Rydberg blockade on a 13-site patch of the honeycomb lattice, at detuning Δ = 2

13 atoms sit on a triangular grid of spacing 1 (dots are empty):
   .   .   1   .   .
 2   3   .   4   5
   .   6   7   .   8
 9  10   .  11  12
   .   .  13   .   .
A radius of 2.3 blockades 42 pairs. No such pair may be doubly excited. In units of half the Rabi frequency, H = −Σ σˣᵢ − Δk on the allowed configurations, where k counts excited atoms and Δ = 2. Bound the lowest energy E₀.

Bounds, including those on Hψ/ψ, ⟨k⟩ and the cliques' levels, are rounded outwards (lower ones down, upper ones up). Widths come from the printed bounds.

Keeping the blockade only inside the cliques {1}, {2,3,6,9,10}, {4,5,7,8,11,12}, {13} enlarges the space, which can only lower the energy. Each clique is then a superatom whose drive grows as √size, with lowest level −(2 + √(4 + 4×6))/2 > −3.646, −(2 + √(4 + 4×5))/2 > −3.45 and −(2 + √(4 + 4×1))/2 > −2.415, so E₀ ≥ −3.646 − 3.45 − 2×2.415 = −11.926.

Off-diagonal elements are ≤ 0, so E₀ ≥ min Hψ/ψ for any ψ > 0 (Barta). The N(k) configurations with k excitations leave at most F(k) atoms free to be excited. Take ψ = 0.94ᵏ. Then Hψ/ψ (last column) is lowest for an excited set that leaves the most free:
k | N | such a set | its free atoms | F | −k/0.94 − 2k − 0.94F ≥
0 | 1 | {} | {1…13} | 13 | −12.22
1 | 13 | {2} | {1,4,5,7,8,11,12,13} | 8 | −10.59
2 | 36 | {1,2} | {8,11,12,13} | 4 | −9.89
3 | 19 | {1,8,13} | {2,9} | 2 | −11.08
4 | 2 | {1,2,8,13} | {} | 0 | −12.26
So this ψ gives E₀ ≥ −12.26. From above, ψ = 3.5ᵏ weights the rows by N×12.25ᵏ ≈ 1, 159, 5402, 34,927, 45,038. The unrounded weights give ⟨k⟩ ≥ 3.459, so E₀ ≤ −(2 + 2/3.5)⟨k⟩ ≤ −8.89.

Now let ψ be any function of k. Barta gives E₀ ≥ −11.04 if every ratio r(k) = ψ(k+1)/ψ(k) has F(k)r(k) ≤ 11.04 − 2k − k/r(k−1). Rounding each down:
  r(0) = 11.04/13 → 0.849
  r(1) = (11.04 − 2 − 1/0.849)/8 → 0.982
  r(2) = (11.04 − 4 − 2/0.982)/4 → 1.25
  r(3) = (11.04 − 6 − 3/1.25)/2 → 1.32
and finally 11.04 − 8 − 4/1.32 ≈ 0.0097 ≥ 0. This is a tridiagonal eigenproblem with squared off-diagonals (k+1)F(k) = 13, 16, 12, 8. Rayleigh's upper bound replaces F(k) by its mean (k+1)N(k+1)/N(k), giving 13, 2²×36/13 ≈ 11.1, 3²×19/36 ≈ 4.75, 4²×2/19 ≈ 1.68.

Or each excited atom brings its own factor:
atoms | neighbours | factor | true occupation ≈
2, 9 | 2: {3,6,9,10} | 1.21 | 0.38
1, 13 | 1: {3…7} | 1.75 | 0.82
8 | 8: {4,5,7,11,12} | 1.65 | 0.81
5, 12 | 5: {1,4,7,8,11,12} | 0.51 | 0.005
3, 10 | 3: {1,2,4,6,7,9,10} | 0.49 | 0.004
4, 11 | 4: {1,3,5,6,7,8,11,12} | 0.31 | 0.004
6 | 6: {1,2,3,4,7,9,10,11,13} | 0.22 | 0.0003
7 | 7: {1,3,4,5,6,8,10,11,12,13} | 0.17 | 0.0003
Of the 71 configurations, none is worse than the first of these three:
  {2,7} excited, none free: −4 − 1/1.21 − 1/0.17 ≥ −10.709
  {1,2,11} excited, none free: −6 − 1/1.75 − 1/1.21 − 1/0.31 ≥ −10.624
  none excited, all free: −2×1.75 − 2×1.21 − 2×0.49 − 2×0.31 − 2×0.51 − 0.22 − 0.17 − 1.65 ≥ −10.580
So E₀ ≥ −10.709, against −12.26 with one factor.

Barta's and Rayleigh's bounds, each optimized separately, with parameters counted after symmetry and widths relative to the 2.0384 that driving provably gains below −8:
  ψ(k), from the two tridiagonal eigenvalues (4 parameters): [−11.0357, −9.0807], 95.9%
  a factor per excited atom (8 parameters): [−10.5784, −10.0327], 27%
  × a function of k (11 parameters): [−10.1396, −10.0359], 5.1%
  × a factor per free atom (17 parameters): [−10.0518, −10.0383], 0.66%
  × pair factors at distance 2 in the blockade graph (27 parameters): [−10.0412, −10.0384], 0.14%
  eigenvector (all 71 configurations): [−10.0385, −10.0384]

Eigenvectors also give E₀ ≥ −9.2444 at Δ = 1.75 and −10.8663 at 2.25. By concavity in Δ, the ground state's ⟨k⟩ lies between 4(10.0384 − 9.2444) = 3.176 and 4(10.8663 − 10.0384) = 3.3116. So a measurement finds one of the 2 maximum independent sets with probability ≥ ⟨k⟩ − 3 ≥ 0.176 (numerically 0.45).